Bazley's bounds for a two-electron quantum dot

Two electrons in ℝ² have H = ½(p₁² + p₂² + r₁² + r₂²) + V in oscillator units, with V = 2/r at distance r. In effective atomic units that is ω = 1/4. E is the third level with relative angular momentum 1 (a triplet) and an unexcited centre of mass.

Bounds are rounded outwards (lower ones down, upper ones up). Gaps and other percentages come from the printed numbers.

Write the state as f(r) times the free r exp(−r²/4). On f, H = 3 + K + V, and means ⟨…⟩ have the weight r³ exp(−r²/2). Here Krᵏ = k rᵏ − k(k + 2) rᵏ⁻², so Kr² = −8 + 2r² and Kr⁴ = −24r² + 4r⁴. ⟨Krᵏ⟩ = 0 and ⟨r⟩ = μ = (3/2)√(π/2) ≈ 1.879971 give ⟨r²⟩ = 4, ⟨r³⟩ = 5μ, ⟨r⁴⟩ = 24, ⟨r⁵⟩ = 35μ, ⟨r⁶⟩ = 192, ⟨r⁷⟩ = 315μ, ⟨r⁸⟩ = 1920 and ⟨r⁹⟩ = 3465μ.

K has eigenfunctions f₀ = 1, f₁ = 1 − (1/4)r² and f₂ = 1 − (1/2)r² + (1/24)r⁴, at 0, 2 and 4, and ⟨f₁²⟩ = ⟨1 − (1/2)r² + (1/16)r⁴⟩ = 1 − 2 + 3/2 = 1/2 and ⟨f₂²⟩ = ⟨1 − r² + (1/3)r⁴ − (1/24)r⁶ + (1/576)r⁸⟩ = 1 − 4 + 8 − 8 + 10/3 = 1/3. If P projects on the first n, Schwarz's inequality gives Bazley's V ≥ P(PV⁻¹P)⁻¹P. K plus this smaller operator is an n × n matrix with all other levels untouched, so its levels are lower bounds. V⁻¹ = r/2 needs
⟨f₀|r|f₀⟩ = ⟨r⟩ = μ
⟨f₀|r|f₁⟩ = ⟨r − (1/4)r³⟩ = μ − (5/4)μ = −(1/4)μ
⟨f₁|r|f₁⟩ = ⟨r − (1/2)r³ + (1/16)r⁵⟩ = μ − (5/2)μ + (35/16)μ = (11/16)μ
⟨f₀|r|f₂⟩ = ⟨r − (1/2)r³ + (1/24)r⁵⟩ = μ − (5/2)μ + (35/24)μ = −(1/24)μ
⟨f₁|r|f₂⟩ = ⟨r − (3/4)r³ + (1/6)r⁵ − (1/96)r⁷⟩ = μ − (15/4)μ + (35/6)μ − (105/32)μ = −(19/96)μ
⟨f₂|r|f₂⟩ = ⟨r − r³ + (1/3)r⁵ − (1/24)r⁷ + (1/576)r⁹⟩ = μ − 5μ + (35/3)μ − (105/8)μ + (385/64)μ = (107/192)μ.
Normalized, V⁻¹ ≈ [[0.9400, −0.3323, −0.06784], [−0.3323, 1.292, −0.4557], [−0.06784, −0.4557, 1.572]], which is inverted before rounding.
For n = 3, inverting and adding K gives [[1.2044, 0.3654, 0.1579], [0.3654, 2.9727, 0.2978], [0.1579, 0.2978, 4.7295]], with third eigenvalue 4.792 < 6, so E − 3 ≥ 4.791.

Rayleigh–Ritz in the same functions gives upper bounds. Here are the bounds on E − 3, with gaps relative to V's shift of this level, about 0.958.
n | lower | upper | gap
3 | 4.791 | 5.148 | 37%
4 | 4.887 | 4.987 | 10%
8 | 4.941 | 4.962 | 2.2%
16 | 4.9532 | 4.9591 | 0.62%
32 | 4.9567 | 4.9586 | 0.20%
The last step divides the gap by 0.62/0.20 ≈ 3.1 ≈ 2^1.6, and 91% of the rest is the lower bound's, measured from the middle of the final enclosure. Even functions miss the cusp f′(0)/f(0) = 2/3. Inner projections and Rayleigh–Ritz on 8 powers of r, odd ones included (20 ms), give 4.95843770175 ≤ E − 3 ≤ 4.95843770180. Altogether 7.95843770175 ≤ E ≤ 7.95843770180.